The Hartree–Fock weight in 1,4-naphthoquinone, from energy moments

1,4-Naphthoquinone, C₁₀H₆O₂, has the SMILES O=C1C=CC(=O)c2ccccc12, whose order numbers its heavy atoms. It is held planar, with these (y, z) in Å and their images under y → −y: O1 (2.69, 1.27), C2 (1.46, 1.24), C3 (0.67, 2.49), C7 (−0.70, −0.05), C8 (−1.40, −1.26), C9 (−0.70, −2.47). Hydrogens lie on the outer bisectors, with C–H = 1.09 Å. Ĥ is the Coulomb Hamiltonian of 8 of its 12 valence π electrons (74 electrons in all are frozen) in 8 orbitals: π₃² π₄² π₅² π₆² of Hartree–Fock (RHF) in 6-31G, and the lowest 4 of the 6 virtual π combinations closest to the STO-3G space. Its rounded integrals define a finite-basis problem, not the continuum one. Energies are in mEh, with totals counted from E(RHF) = −531.686 Eh. The Fock levels are π₃ −511 (16% each on C10 and C9), π₄ −405 (36% each on C3 and C4), π₅ −367 (24% each on C10 and C9), π₆ −360 (31% each on C11 and C8), π₇ 65 (15% each on O1 and O6), π₈ 175 (25% each on C11 and C8), π₉ 204 and π₁₀ 277 (22% each on C2 and C5). Percentages are uncertified weights of orbitals on atoms and, below, of vectors in excitations i → a of the RHF determinant (only the largest are listed).

ψ is the lowest of 900 ¹A₁ states (in C₂v), with energy E₀. Bound w = |⟨Φ|ψ⟩|², for the RHF determinant Φ, from its Lanczos coefficients a_k (diagonal) and b_k, which encode its energy moments, and a sharp floor under the second level. Bounds are rounded outwards. Widths are taken from the printed bounds; other table entries, intermediate steps and diagnostics use unrounded values.

As exceptions, (V/D)², the share of the variance and the share of the slack come from the printed numbers.

The second ¹A₁ level (74% π₆ → π₇), rounded down, is β = 188. A verified Cholesky factorization of Ĥ − β plus a rank-one term proves that only ψ lies below it (this step needs the whole matrix, and is not timed below). So w is Φ's whole weight below 188. These are the heaviest excitations in ψ, each with the norm V and mean energy D of its part of ĤΦ, and the first-order weight (V/D)² (all uncertified):
excitation | coupling V | energy D | (V/D)² | weight in ψ
π₄² → π₇² | 55 | 612 | 0.0081 | 0.0093
π₆² → π₈² | 60 | 654 | 0.0084 | 0.0082
π₅ π₆ → π₈ π₉ | 64 | 773 | 0.0069 | 0.0068
π₄² → π₇ π₉ | 49 | 808 | 0.0037 | 0.0065
π₅ π₆ → π₇ π₈ | 43 | 644 | 0.0045 | 0.0048

Their V² make up 38% of the variance, b₁² = 198.07². With a₁ = 0, Cantelli's inequality gives w ≥ 188²/(188² + 198.07²) ≈ 0.473. Next, a₂ = 826.79, so the Ritz values are 413.395 ∓ √(413.395² + 198.07²) = −45.00 and 871.79. As E₀ is below the first, averaging (Ĥ − 871.79)² in Φ gives w ≤ (198.07² + 871.79²)/916.79² ≈ 0.951 (Gauss). For the other side, the pivots of the Lanczos matrix minus β start from d₁ = −188, with d₂ = 826.79 − 188 + 198.07²/188 = 847.5. Closing the chain with a* = β + b₂²/d₂ = 188 + 348.12²/847.5 = 331.0 makes β an eigenvalue, with the levels −66.6, 188 and 1036.4 (Gauss–Radau) and the lowest eigenvector (1, −0.3365, 0.2946). No spectrum with these moments has less weight below β (Chebyshev–Markov–Stieltjes), so w ≥ 1/(1 + 0.3365² + 0.2946²) ≈ 0.833.

Repeating this for 8 steps (4 ms to find a_k and b_k), the lowest levels also enclose E₀ (Lehmann, Ritz). The last column uses the uncertified w = 0.92882:
k | a_k | b_k | d_k | a* | E₀ ≥ | E₀ ≤ | w ≥ | w ≤ | width/(1 − w)
1 | 0 | 198 | −188 | −21 | −208.7 | 0 | 0.473 | 1 | 7.4
2 | 827 | 348 | 847 | 331 | −66.7 | −44.9 | 0.833 | 0.951 | 1.7
3 | 1250 | 557 | 919 | 525 | −54.3 | −50.0 | 0.905 | 0.936 | 0.44
4 | 1486 | 668 | 961 | 652 | −52.2 | −51.1 | 0.9217 | 0.9311 | 0.13
5 | 1846 | 738 | 1194 | 644 | −51.58 | −51.33 | 0.9269 | 0.9295 | 0.037
6 | 1851 | 849 | 1207 | 786 | −51.456 | −51.388 | 0.92825 | 0.92908 | 0.012
7 | 1927 | 892 | 1142 | 886 | −51.427 | −51.405 | 0.92862 | 0.92892 | 0.0042
8 | 2076 | 860 | 1191 | 809 | −51.4168 | −51.4105 | 0.928757 | 0.928854 | 0.0014

At k = 3, 77% of the slack is in the lower bound, whose spectrum puts 0.046 at 188. The true second level has 0.00013, and the heaviest excited levels have 0.0038 at 356 (25% π₆ → π₉), 0.0059 at 448 (20% π₅² → π₇²) and 0.0049 at 578 (23% π₄ π₆ → π₇ π₈), uncertified. Lowering β to 68 or −4 would leave w ≥ 0.842 or 0.572. Knowing E₀ = −51.41 would give Eckart's w ≥ 188/239.41 ≈ 0.785, and Gordon's w ≤ 1/(1 + (51.41/198.07)²) ≈ 0.937, and then [0.912, 0.931] at k = 2, [0.9256, 0.9292] at k = 3 and [0.92807, 0.92892] at k = 4.